Lowest level of a quantum-well structure with 150 meV barriers

In this cross-section the outer rectangles reach to infinity. The inner columns are 5, 6 and 4 nm wide, and the inner rows, from the top, 3 and 5 nm high.

  1    2    3    4    5
  6    7   [8]  [9]  10
 11  [12] [13] [14] [15]
 16   17   18  [19]  20

Brackets mark the well material, with V = 0 and effective mass m = 0.067. Elsewhere V = 150 meV and m = 0.084. Bound the lowest level E of −∇·c∇ + V in the plane, where c = (38.1/m) meV·nm², and its binding energy below the continuum of the quantum wells. Where is the coarse lower bound's slack?

Bounds, including those on the binding energy, are rounded outwards (lower ones down, upper ones up). Gaps and binding energies come from the printed bounds.

In meV and nm, c = 568.7 in the well and 453.6 outside. Motion along any one column or row costs at least that line's one-dimensional lowest level ε.

line | well widths | ε ≥
column 1, 6, 11, 16 | no well | 150
column 2, 7, 12, 17 | 5 nm | 61.3
column 3, 8, 13, 18 | 8 nm | 36.1
column 4, 9, 14, 19 | unbounded | 0
column 5, 10, 15, 20 | 5 nm | 61.3
row 1, 2, 3, 4, 5 | no well | 150
row 6, 7, 8, 9, 10 | 10 nm | 26.9
row 11, 12, 13, 14, 15 | unbounded | 0
row 16, 17, 18, 19, 20 | 4 nm | 75.2

The outermost lines put the continuum's edge between 61.3288 and 61.3289. With ε as the potential along the other axis, and the smaller c throughout, the adiabatic bound is E ≥ 34.5 by columns and 34.7 by rows. Hard walls around a 10×8 nm rectangle give E ≤ 568.7×41π²/1600 ≤ 143.9, too high to show binding.

Hersch's method gives each shared border its own number p, and adds p∫ψ² over that border to the energy on one side and −p∫ψ² on the other, which changes nothing in total. Each rectangle then separates into intervals with these Robin coefficients at their ends (c∂ψ/∂n + pψ = 0), and E is at least the lowest rectangle's level. The table gives each interval's two coefficients and its ground state, with rounded constants and coordinates measured within the rectangle, and adds up the exact levels, each rounded down.

rectangle | x ends: ground state | y ends: ground state | level ≥
1 | (open, −166): exp(0.366x) | (−140, open): exp(−0.309y) | 150 − 60.8 − 43.3 = 45.9
2 | (166, −144): sinh(0.315x + 1.3) | (−164, open): exp(−0.362y) | 150 − 45.2 − 59.3 = 45.5
3 | (144, 6): sin(0.186x + 0.53) | (−232, open): exp(−0.511y) | 150 + 15.6 − 118.7 = 46.9
4 | (−6, 124): cos(0.212x + 0.062) | (−238, open): exp(−0.525y) | 150 + 20.4 − 124.9 = 45.5
5 | (−124, open): exp(−0.273x) | (−178, open): exp(−0.392y) | 150 − 33.9 − 69.9 = 46.2
6 | (open, −168): exp(0.370x) | (−138, 140): sinh(0.303(3−y) + 2.4) | 150 − 62.3 − 41.8 = 45.9
7 | (168, −166): sinh(0.366x + 2.5) | (−144, 164): sinh(0.310(3−y) + 1.3) | 150 − 60.8 − 43.6 = 45.6
8 | (166, 6): sin(0.180x + 0.55) | (−56, 232): sin(0.219(3−y) + 0.49) | 18.3 + 27.1 = 45.4
9 | (−6, 116): cos(0.191x + 0.055) | (−62, 238): sin(0.209(3−y) + 0.46) | 20.7 + 24.8 = 45.5
10 | (−116, open): exp(−0.256x) | (−182, 178): cosh(0.402(3−y) + 2.2) | 150 − 29.7 − 73.4 = 46.9
11 | (open, −258): exp(0.569x) | (128, 138): cos(0.306y − 0.75) | 150 − 146.8 + 42.3 = 45.5
12 | (258, −104): sinh(0.142x + 0.32) | (230, 144): cos(0.316y − 0.91) | −11.5 + 56.9 = 45.4
13 | (104, −10): cos(0.134x − 0.94) | (168, 56): cos(0.249y − 0.87) | 10.2 + 35.3 = 45.5
14 | (10, 72): cos(0.179x − 0.098) | (90, 62): cos(0.218y − 0.63) | 18.1 + 27.0 = 45.1
15 | (−72, open): exp(−0.127x) | (162, 182): cos(0.309y − 0.74) | −9.2 + 54.4 = 45.2
16 | (open, −176): exp(0.388x) | (open, −128): exp(0.282y) | 150 − 68.3 − 36.2 = 45.5
17 | (176, −28): sin(0.162x + 0.40) | (open, −230): exp(0.507y) | 150 + 11.9 − 116.7 = 45.2
18 | (28, −134): cosh(0.306x + 0.20) | (open, −168): exp(0.370y) | 150 − 42.4 − 62.3 = 45.3
19 | (134, 144): cos(0.323x − 0.63) | (open, −90): exp(0.158y) | 59.4 − 14.3 = 45.1
20 | (−144, open): exp(−0.317x) | (open, −162): exp(0.357y) | 150 − 45.8 − 57.9 = 46.3

Hence E ≥ 45.1, set by rectangles 14 and 19. Subdividing tightens this. Each row below uses the optimal p on its grid for the lower bound, and Rayleigh–Ritz with piecewise biquadratic functions for the upper one. Those end in exponential tails.

parts per inner side | per open side | numbers p | lower | upper | gap/binding | time
1 | 1 | 31 | 45.49 | 48.33 | 19% | 9 ms
2 | 2 | 142 | 46.31 | 46.77 | 3.1% | 30 ms
4 | 4 | 604 | 46.487 | 46.570 | 0.56% | 60 ms
8 | 8 | 2488 | 46.539 | 46.562 | 0.16% | 0.3 s
16 | 17 | 10676 | 46.5547 | 46.5600 | 0.036% | 1.6 s

It binds by 14.7688 to 14.7742 meV (the table divides by the first), where the adiabatic bound allows 26.7 and the certificate 16.3.

With undivided rectangles, the best p makes all 20 levels equal, and their Lagrange multipliers act as probabilities. On the best trial state the 20 inequalities have a total slack of 46.5600 − 45.49 ≈ 1.1. The shares, uncertified, are:

rectangle | multiplier | trial probability | slack
13 | 23.9% | 24.7% | 6.5%
14 | 20.2% | 21.5% | 5.9%
15 | 14.6% | 13.3% | 10.1%
8 | 9.4% | 9.8% | 0.8%
19 | 9.5% | 7.6% | 14.0%
9 | 6.7% | 6.9% | 3.0%
12 | 4.0% | 4.1% | 1.8%
18 | 3.2% | 3.4% | 23.6%
20 | 2.7% | 2.6% | 20.1%
10 | 1.9% | 2.1% | 8.9%
3 | 1.3% | 1.3% | 0.1%
7 | 0.8% | 0.9% | 2.5%
4 | 0.9% | 0.9% | 0.1%
17 | 0.4% | 0.4% | 1.6%
the other six together | 0.5% | 0.5% | 1.0%